Bose–Hubbard model on the honeycomb lattice at fixed chemical potential: moment bootstrap

Each site of the infinite honeycomb lattice holds any number of bosons, n = b†b. A site has 3 neighbours.
H = −Σ_⟨ij⟩ (b_i†b_j + h.c.) + (5/2) Σ n_i(n_i − 1) − 6 Σ n_i.
Bound e, the lowest energy per site over all particle numbers.

Bounds and proved ranges are rounded outwards (lower ends down, upper ends up). Gaps come from the rounded bounds.

For a first lower bound, dropping (b_i − b_j)†(b_i − b_j) ≥ 0 from every bond leaves (5/2)n(n − 1) − 9n on each site. For n = 0, 1, 2, … this convex function starts 0, −9, −13, −12, −6, so e ≥ −13.

Trial states give the upper bounds −10.413 from a mean-field product with ⟨n⟩ = 2.13 and |⟨b⟩| = 1.34; −10.486 from a product of clusters of 4 sites.

The bootstrap works with the moments of a large periodic lattice's ground state, which stays a ground state when averaged over the space group, complex conjugation and the global phase. Let 1 be a neighbour of site 0, and average over the choices. Then
e = −6⟨n⟩ + (5/2)⟨b†²b²⟩ − 3⟨b₀†b₁⟩.
Minimizing this under constraints that the ground state obeys gives a lower bound. For any operators O, the matrix ⟨O†O′⟩ is positive (positivity), and ⟨[H, O]⟩ = 0 (stationarity). As no O can lower the energy, the matrix G(O, O′) = ½⟨O†[H, O′] + O′†[H, O]⟩ is positive too (stability). For example,
G(b, b) = 6⟨n⟩ − 5⟨b†²b²⟩ + 3⟨b₀†b₁⟩
G(b†, b†) = −6 + 4⟨n⟩ + 5⟨b†²b²⟩ − 3⟨b₀†b₁⟩
G(n, n) = 3⟨b₀†b₁⟩
G(b², b²) = 7⟨b†²b²⟩ − 10⟨b†³b³⟩ + 6⟨b₀†²b₀b₁⟩
G(b†b², b†b²) = ⟨b†²b²⟩ − 9⟨b†³b³⟩ − 5⟨b†⁴b⁴⟩ + 6⟨b₀†²b₀b₁⟩ + 3⟨b₀†³b₀²b₁⟩
G(b†², b†²) = −14 + 32⟨n⟩ + 53⟨b†²b²⟩ + 10⟨b†³b³⟩ − 12⟨b₀†b₁⟩ − 6⟨b₀†²b₀b₁⟩
G(b, b†b²) = ⟨b†²b²⟩ − 5⟨b†³b³⟩ + 3⟨b₀†²b₀b₁⟩

The first rung is positivity for the operators 1, b₀², b₀³, and b, b† and n on site 0 and its 3 neighbours. Later rungs add stationarity and stability, which grow with the moments in use, and these groups of operators with their adjoints (not counting any that the first rung has):
hops (24 operators): b_i†b_j, n_j on bonds with an end within one step
far (30 operators): b within three steps
two-step (18 operators): b_i†b_k for two-step paths that contain site 0
cubics (104 operators): b_i, n_i b_i, n_i b_j, b_i†b_j² on the hops' bonds
pairs (37 operators): b_i², b_i b_j there
quartics (55 operators): b_i†²b_i², b_i†²b_i b_j, n_i n_j there
integers: ⟨O†(n₀ − m)(n₀ − m − 1)O′⟩ is positive, for m = 0…3 and O of degree 2 or less
Each dual certificate is checked in interval arithmetic. Its residual is controlled by a priori bounds ⟨b†ᵏbᵏ⟩ ≤ 2.8, 5.1, 7.3, 8.3, … for k = 1, 2, …, which follow from G(bᵏ, bᵏ) ≥ 0.

Each row keeps the earlier constraints. Where there was a choice, the first column shows the gap that each candidate would leave, and the best was taken. Gaps to −10.486 are relative to the size of the best trial state's hopping energy, which is 5.45.
gap if added | added | moments | largest matrix | e ≥ | gap | seconds (other candidates excluded)
– | first rung | 7 | 5 | −13.226 | 50% | 0.02
– | stationarity and stability | 11 | 5 | −13.226 | 50% | 0.02
hops 9.0%, far 50%, two-step 28%, cubics 18%, pairs 50%, quartics 36%, integers 46% | hops | 111 | 29 | −10.974 | 9.0% | 0.1
far 8.9%, two-step 7.8%, cubics 5.9%, pairs 6.4%, quartics 5.0%, integers 9.0% | quartics | 316 | 84 | −10.759 | 5.0% | 0.4
far 5.0%, two-step 4.5%, cubics 4.2%, pairs 5.0%, integers 4.7% | cubics | 1182 | 84 | −10.714 | 4.2% | 3
far 4.0%, two-step 3.9%, pairs 4.2%, integers 4.1% | two-step | 1360 | 102 | −10.697 | 3.9% | 6
far 3.6%, pairs 3.9%, integers 3.9% | far | 1470 | 102 | −10.680 | 3.6% | 8
pairs 3.6%, integers 3.6% | integers | 1560 | 102 | −10.680 | 3.6% | 8
– | pairs | 1641 | 102 | −10.679 | 3.5% | 11
The last rung has 117 stationarity equations. Its gap is 5.9% without stability, 5.9%* without quartics, 4.5% without hops, 4.5% without cubics, 3.9% without two-step, 3.9% without far, 3.6% without stationarity, 3.6% without integers and 3.6% without pairs. An asterisk means that the solver stalled short of the optimum, and the entry is the best that was certified with those constraints or some of them.

Some optimal moments of the first and last rungs follow. They are uncertified, and quantities at an optimum use their unrounded values. Extremizing a moment on the last rung, with the energy held below the best trial state's, proves a range for it. A dash marks a first-rung moment that isn't in e, or a range that wasn't calculated.
moment | first rung | last rung | proved range
⟨n⟩ | 2.30 | 2.15 | 2.03 to 2.24
⟨b†²b²⟩ | 2.99 | 3.09 | 2.71 to 3.40
⟨b₀†b₁⟩ | 2.30 | 1.85 | 1.67 to 1.92
⟨n₀n₁⟩ | – | 4.471 | –
⟨b†³b³⟩ | – | 2.639 | –
At the last optimum, G(b, b†b²)² ≤ G(b, b) G(b†b², b†b²) reads 0.314² ≤ 2.94 × 3.32. The density is strictly between 2 and 3, which excludes a Mott insulator of integer filling. In all, −10.679 ≤ e ≤ −10.486. Fitted to the last rung's moments, the operator A ≈ b₀ + 0.68n₀b₀ − 0.68 Σ_j b_j + 0.1n₀ Σ_j b_j − 0.15 Σ_j n_j b_j has ⟨A†A⟩ = 0.016 before rounding, against 2.1 for its first term alone, so its square is a nearly tight constraint.

With stationarity, stability, hops, quartics and cubics added, at other chemical potentials:
coefficient of Σ n | e ≥ | trial state's e | ⟨n⟩
−7/2 | −6.00 | −5.79 | 1.47 to 1.75
−19/4 | −8.20 | −7.97 | 1.74 to 2.00
−29/4 | −13.56 | −13.31 | 2.26 to 2.51
−17/2 | −16.73 | −16.46 | 2.52 to 2.76